A gap from dropping squares of the density: 4 electrons in 6 orbitals of BeO at 1.14 Å

BeO, with its nuclei 1.14 Å apart along z. We keep 4 electrons in 6 localized RHF/cc-pVTZ orbitals, and freeze the other 8. Filled in the mean field: 1 = πx(Be–O), 2 = σ(Be–O). Empty: 3 = πx*(Be–O), 4 = πy*(Be–O), 5 = σ*(Be–O), 6 = sp(Be).
H = Σ h_pq E_pq + ½ Σ (pq|rs) (E_pq E_rs − δ_qr E_ps), where E_pq = a†_p↑ a_q↑ + a†_p↓ a_q↓. It is defined by these rounded integrals, in millihartree, with h_pq = h_qp and (pq|rs) = (qp|rs) = (rs|pq). Any others are small, and are set to zero.
h11 = −2264, h22 = −3241, h33 = −1344, h44 = −1385, h55 = −1126, h66 = −1134, h13 = 436, h25 = 345, h26 = 96, h56 = −151
(11|11) = 623, (11|22) = 672, (11|33) = 428, (11|44) = 400, (11|55) = 418, (11|66) = 277, (22|22) = 819, (22|33) = 449, (22|44) = 449, (22|55) = 465, (22|66) = 289, (33|33) = 384, (33|44) = 352, (33|55) = 337, (33|66) = 330, (44|44) = 384, (44|55) = 337, (44|66) = 330, (55|55) = 344, (55|66) = 279, (66|66) = 423
(12|12) = 124, (13|13) = 107, (14|14) = 10, (15|15) = 29, (16|16) = 8, (23|23) = 31, (24|24) = 31, (25|25) = 68, (26|26) = 5, (34|34) = 16, (35|35) = 29, (36|36) = 49, (45|45) = 29, (46|46) = 49, (56|56) = 21
(11|13) = −149, (11|25) = −103, (11|26) = −25, (11|56) = 33, (22|13) = −168, (22|25) = −147, (22|26) = −43, (22|56) = 41, (33|13) = −40, (33|25) = −41, (33|26) = −9, (33|56) = 12, (44|13) = −41, (44|25) = −41, (44|26) = −9, (44|56) = 12, (55|13) = −52, (55|25) = −46, (55|26) = −13, (55|56) = 19, (66|13) = 35, (66|25) = 5, (66|26) = −1, (66|56) = −33
(12|15) = −8, (12|16) = 3, (12|23) = −48, (12|35) = 46, (12|36) = 21, (13|25) = 68, (13|26) = 13, (13|56) = −11, (15|16) = 8, (15|23) = 19, (15|35) = 7, (15|36) = 14, (16|23) = 4, (16|35) = 7, (16|36) = 18, (23|35) = −12, (23|36) = 3, (24|45) = −12, (24|46) = 3, (25|26) = 14, (25|56) = −8, (26|56) = −1, (35|36) = 20, (45|46) = 20

The aim is a proved window on the lowest singlet level of one symmetry, with a gap that comes from an operator below H whose levels can be written down. The exact low levels and their states were computed first, by diagonalization. No proof relies on them, but they were used to pose the problem, and help to choose the symmetry, where to start, which bounds to try or keep and when to stop. A ket such as |u2d000⟩ is the normalized, spin-adapted configuration with those occupations n1, n2, …, where u and d are single electrons that raise and lower the running spin by ½ (Condon–Shortley phases, creators in orbital order). Numbers are shown rounded, so 0.00 need not be exactly zero, and bounds are rounded outwards. Any number whose inputs aren't all shown comes from unrounded values, and a list of the lowest or largest may stop within a tie.

Setting up
Every term of H conserves the parity of n4 and of n1 + n3. E₁ ≤ E₂ ≤ … are the levels of H on the 37 singlet configurations of 4 electrons with n4 even and n1 + n3 even.
Measure energies from ⟨220000|H|220000⟩ = 2h11 + 2h22 + (11|11) + (22|22) + 4(11|22) − 2(12|12) = −2·2264 − 2·3241 + 623 + 819 + 4·672 − 2·124 = −7128. The mean field of |220000⟩, F_pq = h_pq + Σ_r n_r [(pq|rr) − ½(pr|rq)], has F11 = −421, F22 = −1202, F33 = 272, F44 = 272, F55 = 543, F66 = −15 and F56 = −25, with the rest at most 1 in size.
The lowest diagonal energies:
  |220000⟩ at 0
  ⟨u2d000|H|u2d000⟩ = F33 − F11 − (11|33) + 2(13|13) = 272 + 421 − 428 + 2·107 = 479 (πx → πx*)
  ⟨020002|H|020002⟩ = 2F66 − 2F11 + (11|11) + (66|66) − 4(11|66) + 2(16|16) = −2·15 + 2·421 + 623 + 423 − 4·277 + 2·8 = 766 (πx² → sp(Be)²)
  ⟨020200|H|020200⟩ = 2F44 − 2F11 + (11|11) + (44|44) − 4(11|44) + 2(14|14) = 2·272 + 2·421 + 623 + 384 − 4·400 + 2·10 = 813 (πx² → πy*²)

A trial state for E₁
Let ψ be the normalized lowest state in a trial space of selected configurations, with the mean μ (an upper bound), the residual r = (H − μ)ψ and the variance σ² = |r|². Select |220000⟩. Then μ = 0.0 and σ² = 34900. Adding a configuration f, with residual r and Δ = H_ff − μ, should lower μ by the second-order gain √(Δ²/4 + r²) − Δ/2 ≈ r²/Δ. Each addition cancels its share of σ², but brings new residuals.
Candidates to add:
  |200020⟩ (σ² → σ*²): r = 68, Δ = 2929, gain 1.6, share 13%
  |uud0d0⟩ (πx σ → πx* σ*): r = −85, Δ = 1886.5, gain 3.8, share 21%
  |udu0d0⟩: r = −87, Δ = 1957.5, gain 3.9, share 22%
  |022000⟩ (πx² → πx*²): r = 107, Δ = 895, gain 13, share 33%
Add |uud0d0⟩, |udu0d0⟩ and |022000⟩, the best three of these for μ. Then μ = −18.9 and σ² = 9870. If the first level is E and the second is at least β > μ, then ⟨(H − E)(H − β)⟩ ≥ 0 gives Temple's bound E ≥ μ − σ²/(β − μ), whose last term is the loss.

Dropping every square
For any occupations ν, put ρ_pp = n_p − ν_p and, for p < q, ρ_pq = E_pq + E_qp. With a and b running over these pairs, H = c + Σ u_a ρ_a + W, where W = ½ Σ (a|b) ρ_a ρ_b and u_pq = h_pq + Σ_r [ν_r (pq|rr) − ½(pr|rq)]. Any part of W with a positive definite matrix is a sum of squares and can be dropped, as in Onsager's argument.
Take ν from |220000⟩, so that u_pq = F_pq + ½ Σ_r (ν_r − 1)(pr|rq):
  u11 = −421 + ½(623 + 124 − 107 − 10 − 29 − 8) = −124.5
  u22 = −1202 + ½(124 + 819 − 31 − 31 − 68 − 5) = −798
  u33 = 272 + ½(107 + 31 − 384 − 16 − 29 − 49) = 102
  u44 = 272 + ½(10 + 31 − 16 − 384 − 29 − 49) = 53.5
  u55 = 543 + ½(29 + 68 − 29 − 29 − 344 − 21) = 380
  u66 = −15 + ½(8 + 5 − 49 − 49 − 21 − 423) = −279.5
  u13 = −1 + ½(−149 − 48 + 40 − 7 − 18) = −92
  u25 = 0 + ½(−8 − 147 + 12 + 12 + 46 + 1) = −42
  u26 = −18.5, u56 = −27
There W has the mean ½ Σ (pq|pq)⟨ρ_pq²⟩ = 107 + 10 + 29 + 8 + 31 + 31 + 68 + 5 = 289, so c = −289. The matrix (a|b) is positive definite, by an exact check, so W ≥ 0. That leaves the one-electron operator 1556 + Σ u_pq E_pq. Rotating the orbitals within each symmetry to diagonalize u turns its diagonal into −157.2, −800.2, 134.7, 53.5, 382.5 and −279.8. The lowest fillings in this sector:
  020002, one singlet: 1556 − 2·800.22 − 2·279.82 = −604.1
  220000, one singlet: −604.1 − 2·157.16 + 2·279.8 = −358.8
  121000, one singlet: −604.086 − 157.16 + 134.66 + 2·279.82 = −66.9
So E₁ ≥ −605 and E₂ ≥ −359. With β = −359, which isn't above μ, there's no bound yet.

Keeping the Coulomb terms
For a diagonal bound, keep back C = ½κ Σ (pp|qq) ρ_pp ρ_qq − ½η Σ ρ_pp² from W, and borrow ½ε ρ_pq² for each p < q, with ε large enough that the rest is positive definite given Σ ρ_pp = 0. Since ρ_pq is at most m = 2 − |n_p + n_q − 2| in size, H is at least the diagonal B = c + Σ u_pp ρ_pp + C − Σ |u_pq| m − ½ε Σ m². Scan 21 pairs of κ and η. With β for level 2 of B, these rows have the best pair and some others:
  κ = 0 and η = 0: ε = 0, β = −594
  κ = 0.5 and η = 0: ε = 91, β = −1701
  κ = 0.8 and η = 0: ε = 463.5, β = −7366
  κ = 1 and η = 5: ε = 9244.5, β = −147771
  κ = 1 and η = 10: ε = 4543.5, β = −72575
  κ = 1 and η = 20: ε = 2193, β = −35007
  κ = 1 and η = 40: ε = 1018, β = −16287
With κ = 0 and η = 0, an exact check allows ε = 0, and B is lowest in this sector for these occupations:
  020002, one singlet: −289 − 310 + 0 − 138 + 0 = −737
  220000, one singlet: −289 + 0 + 0 − 305 + 0 = −594
  121000, one singlet: −289 + 226.5 + 0 − 305 + 0 = −367.5
So E₁ ≥ −737 and E₂ ≥ −594. With β = −594, which isn't above μ, there's no bound yet.

Giving the squares back to the lowest configurations
On |020002⟩, |220000⟩, |u2d000⟩, |022000⟩, |2u000d⟩, |020200⟩ and |0200ud⟩, B is −737, −594, −367.5, −141, −60.5, −54 and −54, whereas H_ff is 766, 0, 479, 895, 908, 813 and 940. On the rest, B ≥ 165. Of five such sets of lowest configurations that were tried, this one best combines a wide gap with a small matrix.
Let i and j run over a model space, and on the span of the other configurations let H be at least a diagonal matrix with entries b_f > e. Completing the square in their amplitudes folds them into the effective Hamiltonian M_ij = H_ij − Σ_f H_if H_fj/(b_f − e) (Löwdin's partitioning). As H − e has no more negative eigenvalues than M − e, and M falls as e rises, level k is at least the lesser of e and M's k-th eigenvalue.
Fold into |020002⟩, |220000⟩, |u2d000⟩, |022000⟩, |2u000d⟩, |020200⟩ and |0200ud⟩, with b_f = B_f and e = 75. This e is a round value near the best one, which was found numerically. The largest terms:
  |200002⟩: couplings 124, 5, 0, 0, 59, 0, 0; H_ff = 2470, b_f − e = 398
  |uud0d0⟩: couplings 0, −85, −81, −118, 31, 0, 4.9; H_ff = 1886.5, b_f − e = 727
  |uud00d⟩: couplings 6.9, −16, −20, −23, −167, 0, 23; H_ff = 1492.5, b_f − e = 91
  |udu00d⟩: couplings 38, −17, −11, 29, −190, 0, 52; H_ff = 1687.5, b_f − e = 91
  |0u20d0⟩: couplings 0, 0, 117, 181, 0, 0, −3; H_ff = 2502, b_f − e = 953.5
  |0u200d⟩: couplings −4.2, 0, 22, 45, 107, 0, 12; H_ff = 2221, b_f − e = 317.5
  |0u00d2⟩: couplings 296, 0, 0, 0, −8, 0, −55; H_ff = 2559, b_f − e = 374.5
Then:
  M11 = 766 − 296²/374.5 − 124²/398 − 38²/91 − … = 464
  M22 = 0 − 87²/727 − 85²/727 − 17²/91 − … = −32
  M33 = 479 − 90²/500.5 − 117²/953.5 − 81²/727 − … = 423
  M44 = 895 − 181²/953.5 − 118²/727 − 124²/1436 − … = 804
  M57 = 8 + 190·52/91 + 167·23/91 − 151·124/1034 + … = 143
M's lower triangle:
  |020002⟩: 464
  |220000⟩: 14, −32
  |u2d000⟩: 32, −23, 423
  |022000⟩: 38, 93, 108, 804
  |2u000d⟩: 79, −64, −53, 9, 129
  |020200⟩: 48, 5, 1, 14, −2, 755.3
  |0200ud⟩: −138, 31, 37, 21, 143, 32, 836
Its lowest eigenvalues are −83, 98, 406, 448 and 758. So E₂ ≥ 75. With β = 75, E₁ ≥ −18.95 − 9866/93.95 = −124.
Keeping squares within bonds was also tried, but no square gains enough to keep.

Improving the trial state for E₁
Candidates to add:
  |202000⟩: r = 0.992·31 − 0.11·124 + 0.043·73 + 0.035·33 = 21, Δ = 2436, gain 0.18, share 4.5%
  |200200⟩ (σ² → πy*²): r = 0.992·31 = 31, Δ = 2436, gain 0.39, share 10%
  |200020⟩: r = 0.992·68 − 0.035·118 + 0.043·24 = 64.4, Δ = 2948, gain 1.4, share 42%
  |2000ud⟩: r = 0.992·20 + 0.043·21 − 0.035·16 = 20, Δ = 2635, gain 0.15, share 4%
  |u2d000⟩: r = −0.11·153 − 0.035·81 − 0.043·41 − 0.992·1.4 = −23, Δ = 498, gain 1.1, share 5%
  |udu00d⟩: r = −0.992·17 − 0.113·29 − 0.043·56 + 0.035·5.2 = −22.4, Δ = 1706, gain 0.29, share 5%
  |020020⟩ (πx² → σ*²): r = 0.992·29 − 0.113·29 + 0.043·73 + 0.035·33 = 29.8, Δ = 1300, gain 0.68, share 9%
  |0u20d0⟩ (πx² σ → πx*² σ*): r = −0.113·181 − 0.035·274 − 0.043·81 = −33.5, Δ = 2521, gain 0.445, share 11%
Add all but |202000⟩ and |udu00d⟩, the best six of these for the window. Then μ = −23.0 and σ² = 1910. So E₁ ≥ −22.98 − 1910/98.0 = −42.5. Choosing by gain gives μ = −23.1, σ² = 1940, E₁ ≥ −42.9. From here, aim for a window of at most 1 on E₁.
The largest |r| are 23 on |udu00d⟩, 22 on |202000⟩ and 15 on |uud00d⟩. Totals above each cut:
  above 20: two configurations, gain 0.51, share 54%
  above 10: six configurations, gain 0.88, share 91%
  above 5: 10 configurations, gain 0.96, share 97%
  above 3: 13 configurations, gain 0.98, share 99.3%
This step's goal is to bring the window on E₁ below 0.92. Of the cuts on |r| that were tried (20, 10 and 5), take the highest that meets the goal. Add all above 5, and then any whose new residuals are above it, which takes the trial space from 10 to 23 configurations. Then μ = −24.01 and σ² = 50.0. So E₁ ≥ −24.01 − 50.0/99.0 = −24.52.

Result
So E₁ lies in [−24.52, −24.01], a window of 0.51. Diagonalization gives E₁ = −24.064 and E₂ = 418 (computed).
Temple's loss with each β, for the states with σ² = 9870 and 50.0:
  no squares kept, β = −359: no bound
  Coulomb terms, β = −594: no bound
  folding, β = 75: 110 and 0.505
  the exact E₂, β = 418: 23 and 0.11

A second case: 3 electrons in a doublet, with the same Hamiltonian

The aim is a proved window on the lowest doublet level of one symmetry, with a gap that comes from an operator below H whose levels can be written down. Again the exact levels and states were used to pose the problem, and help to choose the symmetry, where to start, which bounds to try or keep and when to stop.

Setting up
Every term of H conserves the parity of n4 and of n1 + n3. E₁ ≤ E₂ ≤ … are the levels of H on the 22 doublet configurations of 3 electrons with n4 even and n1 + n3 odd.
Measure energies from ⟨u20000|H|u20000⟩ = h11 + 2h22 + (22|22) + 2(11|22) − (12|12) = −2264 − 2·3241 + 819 + 2·672 − 124 = −6707. The mean field of |u20000⟩ has F11 = −732.5, F22 = −1812, F33 = −102.5, F44 = −123, F55 = 139.5, F66 = −288, F13 = 73.5, F25 = 99, F26 = 26.5 and F56 = −54.
The lowest diagonal energies:
  |u20000⟩ at 0
  ⟨02u000|H|02u000⟩ = F33 − F11 + ½(11|11) − (11|33) + ½(13|13) = −102.5 + 732.5 + ½·623 − 428 + ½·107 = 567 (πx → πx*)
  ⟨uu000d|H|uu000d⟩ = F66 − F22 − (22|66) − ½(12|12) + (16|16) + 1.5(26|26) = −288 + 1812 − 289 − ½·124 + 8 + 1.5·5 = 1188.5 (σ → sp(Be))
  |ud000u⟩ at 1423.5, |uu00d0⟩ at 1555.5, |ud00u0⟩ at 1706.5

A trial state for E₁
Select |u20000⟩. Then μ = 0.0 and σ² = 59900.
Candidates to add:
  |uu00d0⟩ (σ → σ*): r = 116.4, Δ = 1555.5, gain 8.7, share 23%
  |ud00u0⟩: r = −78, Δ = 1706.5, gain 3.6, share 10%
  |02u000⟩: r = 148, Δ = 567, gain 36, share 37%
  |0uu0d0⟩ (πx σ → πx* σ*): r = −83.3, Δ = 2264.5, gain 3.1, share 12%
Add |uu00d0⟩, |ud00u0⟩ and |02u000⟩, the best three of these for μ. Then μ = −45.29 and σ² = 7180. Choosing by share gives μ = −42.0, σ² = 13100.

Dropping every square
Take ν from |u20000⟩, so that u_pq = F_pq + ½ Σ_r (ν_r − 1)(pr|rq):
  u11 = −732.5 + ½(124 − 107 − 10 − 29 − 8) = −747.5
  u22 = −1812 + ½(819 − 31 − 31 − 68 − 5) = −1470
  u33 = −102.5 + ½(31 − 384 − 16 − 29 − 49) = −326
  u44 = −123 + ½(31 − 16 − 384 − 29 − 49) = −346.5
  u55 = 139.5 + ½(68 − 29 − 29 − 344 − 21) = −38
  u66 = −288 + ½(5 − 49 − 49 − 21 − 423) = −556.5
  u25 = 99 + ½(−147 + 12 + 12 + 46 + 1) = 61
  u13 = 57, u26 = 6.5, u56 = −60
There W has the mean ½ Σ (pq|pq)⟨ρ_pq²⟩ = ½·124 + ½·107 + ½·10 + ½·29 + ½·8 + 31 + 31 + 68 + 5 = 274, so c = −274. The matrix (a|b) is positive definite, by an exact check, so W ≥ 0. That leaves the one-electron operator 3413.5 + Σ u_pq E_pq. Rotating the orbitals within each symmetry to diagonalize u turns its diagonal into −755.1, −1472.7, −318.4, −346.5, −28.7 and −563.2. The lowest fillings in this sector:
  120000, one doublet: 3413.5 − 755.07 − 2·1472.68 = −286.9
  021000, one doublet: −286.94 + 755.07 − 318.4 = 149.7
  110001, two doublets: −286.9 + 1472.7 − 563.2 = 622.6
So E₁ ≥ −287 and E₂ ≥ 149. With β = 149, E₁ ≥ −45.29 − 7180/194.3 = −82.3.

Keeping the Coulomb terms
Scan 21 pairs of κ and η. With β for level 2 of B, these rows have the best pair and some others:
  κ = 0 and η = 0: ε = 0, β = −44.5
  κ = 0.5 and η = 0: ε = 91, β = −962
  κ = 0.8 and η = 0: ε = 463.5, β = −4851
  κ = 1 and η = 5: ε = 9244.5, β = −97041
  κ = 1 and η = 10: ε = 4543.5, β = −47686
  κ = 1 and η = 20: ε = 2193, β = −23015.5
  κ = 1 and η = 40: ε = 1018, β = −10698
With κ = 0 and η = 0, an exact check allows ε = 0, and B is lowest in this sector for these occupations:
  120000, one doublet: −274 + 0 + 0 − 192 + 0 = −466
  021000, one doublet: −274 + 421.5 + 0 − 192 + 0 = −44.5
  110001, two doublets: −274 + 913.5 + 0 − 191 + 0 = 448.5
So E₁ ≥ −466 and E₂ ≥ −45. With β = −45, E₁ ≥ −45.292 − 7180/0.292 = −24700.
Keeping squares within bonds was also tried, but no square gains enough to keep. Treating the lowest few configurations exactly was also tried, and gives β = 481 in the best try (computed), but the simpler bounds above are kept.

Improving the trial state for E₁
Candidates to add:
  |20u000⟩: r = 0.971·48 − 0.23·124 + 0.045·52 + 0.058·23 = 22, Δ = 2252, gain 0.21, share 7%
  |uu000d⟩: r = 0.9709·34.293 + 0.05776·66 − 0.22806·15.92 − 0.0446·5.2 = 33.245, Δ = 1234, gain 0.895, share 15%
  |ud000u⟩: r = −0.971·15.56 − 0.228·20.5 − 0.045·88 + 0.058·5.2 = −23.4, Δ = 1469, gain 0.37, share 8%
  |u02000⟩: r = 0.971·31 − 0.23·48 + 0.058·15 + 0.045·8.5 = 20, Δ = 2933, gain 0.14, share 6%
  |u00200⟩ (σ² → πy*²): r = 0.971·31 + 0.058·14.7 + 0.045·8.5 = 31.3, Δ = 2892, gain 0.34, share 14%
  |u00020⟩ (σ² → σ*²): r = 0.971·68 − 0.058·250 − 0.045·133 = 46, Δ = 3387, gain 0.62, share 29%
  |0uu0d0⟩: r = −0.971·83.3 + 0.228·192 + 0.058·267.5 − 0.045·6.1 = −22, Δ = 2310, gain 0.21, share 7%
  |0ud0u0⟩: r = 0.228·128 − 0.971·21.2 + 0.045·164.5 − 0.058·6.1 = 15.6, Δ = 2275, gain 0.11, share 3%
  |00u020⟩: r = −0.228·68 − 0.058·60 − 0.0446·62 = −21.7, Δ = 4145, gain 0.11, share 7%
Add all but |u02000⟩ and |0ud0u0⟩, the best seven of these for the window. Then μ = −48.2 and σ² = 1080. So E₁ ≥ −48.19 − 1080/197 = −53.7. Choosing by gain gives μ = −48.2, σ² = 1400, E₁ ≥ −55.3. From here, aim for a window of at most 1 on E₁.
The largest |r| are 23 on |u02000⟩, 15 on |0ud0u0⟩ and 10 on |00u200⟩. Totals above each cut:
  above 20: one configuration, gain 0.18, share 50%
  above 10: three configurations, gain 0.30, share 79%
  above 5: seven configurations, gain 0.36, share 95%
  above 3: nine configurations, gain 0.37, share 99.6%
This step's goal is to bring the window on E₁ below 0.92. Of the cuts on |r| that were tried (20, 10 and 5), take the highest that meets the goal. Add all above 5, and then any whose new residuals are above it, which takes the trial space from 11 to 19 configurations. Then μ = −48.566 and σ² = 18.9. So E₁ ≥ −48.5658 − 18.9/198 = −48.662.

Result
So E₁ lies in [−48.662, −48.565], a window of 0.097. Diagonalization gives E₁ = −48.5741 and E₂ = 544 (computed).
Temple's loss with each β, for the states with σ² = 7180 and 18.9:
  no squares kept, β = 149: 37 and 0.096
  Coulomb terms, β = −45: 25000 and 5.3
  the exact E₂, β = 544: 12 and 0.032